Two-electron density-matrix bounds for singlet CoB, (12e, 10o)

The bond length is set to 1.63 Å. H is the Coulomb Hamiltonian of 12 electrons in the 10 natural orbitals of a ¹A₂ CASSCF/cc-pVDZ solution, with 10 inner orbitals (6 a₁, 2 b₁, 2 b₂) kept full. This finite model is defined by its integrals in double precision, and its lower bounds say nothing about the continuum.

Orbitals (C2v labels; main atomic weights):
1 (a₁): Co 3dδ
2 (a₁): σ; B 2s 80%, Co 4s 10%
3 (a₁): mixed σ; Co 3d 78%, B 2p 9%
4 (b₁), 5 (b₂): π; Co 3d 77%, B 2p 22%
6 (a₁): σ; Co 4s 53%, B 2p 31%
7 (a₂): Co 3dδ
8 (b₁), 9 (b₂): π*; B 2p 71%, Co 3d 21%
10 (a₁): σ*; B 2p 51%, Co 4s 27%

The determinant Φ with occupations |2222022000⟩ lies at −1405.5733 hartree. E is H's lowest singlet eigenvalue, in millihartree (mEh) from there, and −E will be called the correlation energy. How closely does each positivity condition bound E, and what does it forbid?

Energy bounds are rounded outwards (lower ones down, upper ones up). The gaps and percentages that follow come from the printed numbers.

⟨H⟩ is linear in the one- and two-electron density matrices (the moments), so its minimum under conditions that every state obeys is a lower bound, here certified in interval arithmetic. The minimizing moments are called the optimum. With annihilators a, occupations n = a†a and their total N, ⟨B†B⟩ ≥ 0 for any linear combination B of monomials aa (D), a†a† (Q) or a†a (G). For aaa (T1) or a†aa (T2), the three-electron terms cancel in ⟨B†B + BB†⟩ ≥ 0. The moments are spin-invariant, and obey the sum rules ⟨X(N − 12)⟩ = ⟨XS_z⟩ = 0 for X = 1 or a†a. So the 12 electrons form 21 singlet and 45 triplet pairs, and the 8 holes 10 and 18. The 755 distinct moments fill blocks of these sizes.
operators | A₁ | A₂ | B₁ | B₂
D, Q, spin 0 | 22 | 9 | 12 | 12
D, Q, spin 1 | 12 | 9 | 12 | 12
G, spin 0 | 34 | 18 | 24 | 24
G, spin 1 | 34 | 18 | 24 | 24
T1, spin 1/2 | 93 | 73 | 82 | 82
T1, spin 3/2 | 24 | 32 | 32 | 32
T2, spin 1/2 | 284 | 220 | 248 | 248
T2, spin 3/2 | 117 | 105 | 114 | 114

Full CI (3,392 ¹A₂ functions) gives a state Ψ with the leading weights |2222211000⟩ 0.781, |2221111110⟩ 0.027, |2220211200⟩ 0.022, |2222011020⟩ 0.022, |2211211101⟩ 0.018, |2212111011⟩ 0.018 and occupations 1.995, 1.969, 1.900, 1.854, 1.854, 1.005, 1.004, 0.154, 0.154, 0.109. By symmetry Φ has no weight in it, so the correlation energy here includes a change of configuration. Another singlet lies only about 7.0 mEh higher, so an optimum may resemble a mixture of states more than Ψ. Ψ proves E ≤ −443.50 and is numerically exact, so a lower bound's gap to that is its own slack.

In the ladder, Pauli caps each spin orbital at one electron. An eigenvalue is the least value of a condition's mean square over B with coefficients of norm 1, and the last column has those below −10⁻⁵ of the next two conditions, at each optimum.
conditions | E ≥ | gap | gap over −E | seconds | eigenvalues
D | −11890 | 11446.5 | 2581% | 0.3 | Q −5.0, G −30
D+Pauli | −10413 | 9969.5 | 2248% | 0.2 | Q −1.0, G −9.6
DQ | −3829 | 3385.5 | 763% | 0.4 | G −3.0, T1 −0.50
DG | −556.7 | 113.2 | 26% | 0.3 | Q −0.50, T1 −0.47
DQG | −501.8 | 58.3 | 13% | 0.4 | T1 −0.036, T2 −0.055
DQG+T1 | −485.0 | 41.5 | 9.4% | 0.9 | T2 −0.022
DQG+T2 | −452.46 | 8.96 | 2.0% | 7.4 | T1 −0.00017
DQG+T1+T2 | −452.46 | 8.96 | 2.0% | 8.2 | –

D alone lets orbital 3 [mixed σ] hold 5.05 electrons, and Pauli closes 13% of the D gap.

The D+Pauli optimum violates Q, for example on orbital 5 [π]. For B = a†₅↑a†₅↓, B†B = (1−n₅↑)(1−n₅↓) = 1 − n₅↑ − n₅↓ + n₅↑n₅↓ has the mean 0.033 in Ψ, but −0.914 in that optimum. In all, Q closes 66% of the D+Pauli gap. Imposing this inequality alone gives E ≥ −10392, or 0.3% of the gain from Q.

The DQ optimum violates G, for example on orbitals 4 [π] and 9 [π*]. For B = a†₄↑a₉↓, B†B = (1−n₄↑)n₉↓ = n₉↓ − n₄↑n₉↓ has the mean 0.019 in Ψ, but −1.177 in that optimum. In all, G closes 98% of the DQ gap. Imposing this inequality alone gives E ≥ −3819, or 0.3% of the gain from G. All of G on these 2 orbitals gives E ≥ −3811, or 0.5% of that gain.

The DG optimum violates Q, for example on orbital 7 [Co 3dδ]. For B = a†₇↑a†₇↓, B†B = (1−n₇↑)(1−n₇↓) = 1 − n₇↑ − n₇↓ + n₇↑n₇↓ has the rounded mean 0.000 in Ψ, but −0.121 in that optimum. In all, Q closes 48% of the DG gap. Imposing this inequality alone gives E ≥ −553.2, or 6.4% of the gain from Q.

The DQG optimum violates T1, for example on orbitals 3 [mixed σ], 6 [σ] and 10 [σ*]. For B = a₁₀↑a₆↑a₃↑ (braces are anticommutators), {B†, B} = n₃↑n₆↑n₁₀↑ + (1−n₃↑)(1−n₆↑)(1−n₁₀↑) = 1 − n₃↑ − n₆↑ − n₁₀↑ + n₃↑n₆↑ + n₃↑n₁₀↑ + n₆↑n₁₀↑ has the mean 0.005 in Ψ, but −0.011 in that optimum. In all, T1 closes 29% of the DQG gap. Imposing this inequality alone gives E ≥ −501.5, or 1.8% of the gain from T1. All of T1 on these 3 orbitals gives E ≥ −501.2, or 3.6% of that gain.

The DQG optimum violates T2, for example on orbitals 2 [σ] and 4, 5 [π]. Take B₁ = a†₄↓a₅↑a₂↑ and B₂ = a†₂↓a₅↑a₄↑.
rounded mean of | Ψ | DQG
{B₁†, B₁} = n₂↑(1−n₄↓)n₅↑ + (1−n₂↑)n₄↓(1−n₅↑) = n₄↓ − n₂↑n₄↓ + n₂↑n₅↑ − n₄↓n₅↑ | 0.052 | 0.059
{B₂†, B₂} = (1−n₂↓)n₄↑n₅↑ + n₂↓(1−n₄↑)(1−n₅↑) | 0.022 | −0.002
{B₁†, B₂} = −[n₅↑ + (1−n₅↑)]a†₂↑a†₂↓a₄↓a₄↑ = −a†₂↑a†₂↓a₄↓a₄↑ | −0.009 | −0.021
The last column's −0.002 for B₂ is already impossible, and the cross term makes it worse. For B = B₁ + 2B₂, ⟨B†B + BB†⟩ = 0.059 − 4×0.002 − 4×0.021 = −0.033, against 0.104 in Ψ. In all, T2 closes 85% of the DQG gap. Imposing this 2×2 block alone gains next to nothing. All of T2 on these 3 orbitals gives E ≥ −501.5, or 0.6% of the gain from T2.

The DQG+T1 optimum violates T2, for example on orbitals 2 [σ] and 3 [mixed σ]. For B = a†₂↓a₃↑a₂↑, {B†, B} = n₂↑(1−n₂↓)n₃↑ + (1−n₂↑)n₂↓(1−n₃↑) = n₂↓ − n₂↑n₂↓ + n₂↑n₃↑ − n₂↓n₃↑ has the mean 0.0051 in Ψ, but −0.0011 in that optimum. In all, T2 closes 78% of the DQG+T1 gap. Imposing this inequality alone gains next to nothing. All of T2 on these 2 orbitals gains next to nothing.

The optima's moments, here and above, are uncertified. In this selection, n with no arrow counts both spins, and S is an orbital's spin.
rounded mean of | Ψ | DQG+T1+T2 | DQG+T1 | DQG | DQ
n₁ | 1.995 | 1.965 | 1.837 | 1.878 | 2.000
n₂ | 1.969 | 1.963 | 1.938 | 1.908 | 1.208
n₃ | 1.900 | 1.888 | 1.863 | 1.860 | 1.072
n₄, n₅ | 1.854 | 1.837 | 1.808 | 1.810 | 1.000
n₆ | 1.005 | 1.006 | 1.022 | 1.068 | 1.665
n₇ | 1.004 | 1.039 | 1.206 | 1.143 | 1.000
n₈, n₉ | 0.154 | 0.172 | 0.195 | 0.193 | 1.000
n₁₀ | 0.109 | 0.120 | 0.128 | 0.138 | 1.056
a†₈↑a†₈↓a₄↓a₄↑ | −0.155 | −0.160 | −0.185 | −0.190 | −0.002
a†₁₀↑a†₁₀↓a₃↓a₃↑ | −0.096 | −0.102 | −0.126 | −0.133 | −0.222
a†₈↑a†₈↓a₂↓a₂↑ | −0.051 | −0.052 | −0.081 | −0.101 | 0.015
S₆·S₇ | −0.683 | −0.631 | −0.554 | −0.574 | 0.001
S₄·S₈ | −0.032 | −0.031 | −0.038 | −0.034 | 0.002

So −452.46 ≤ E ≤ −443.50.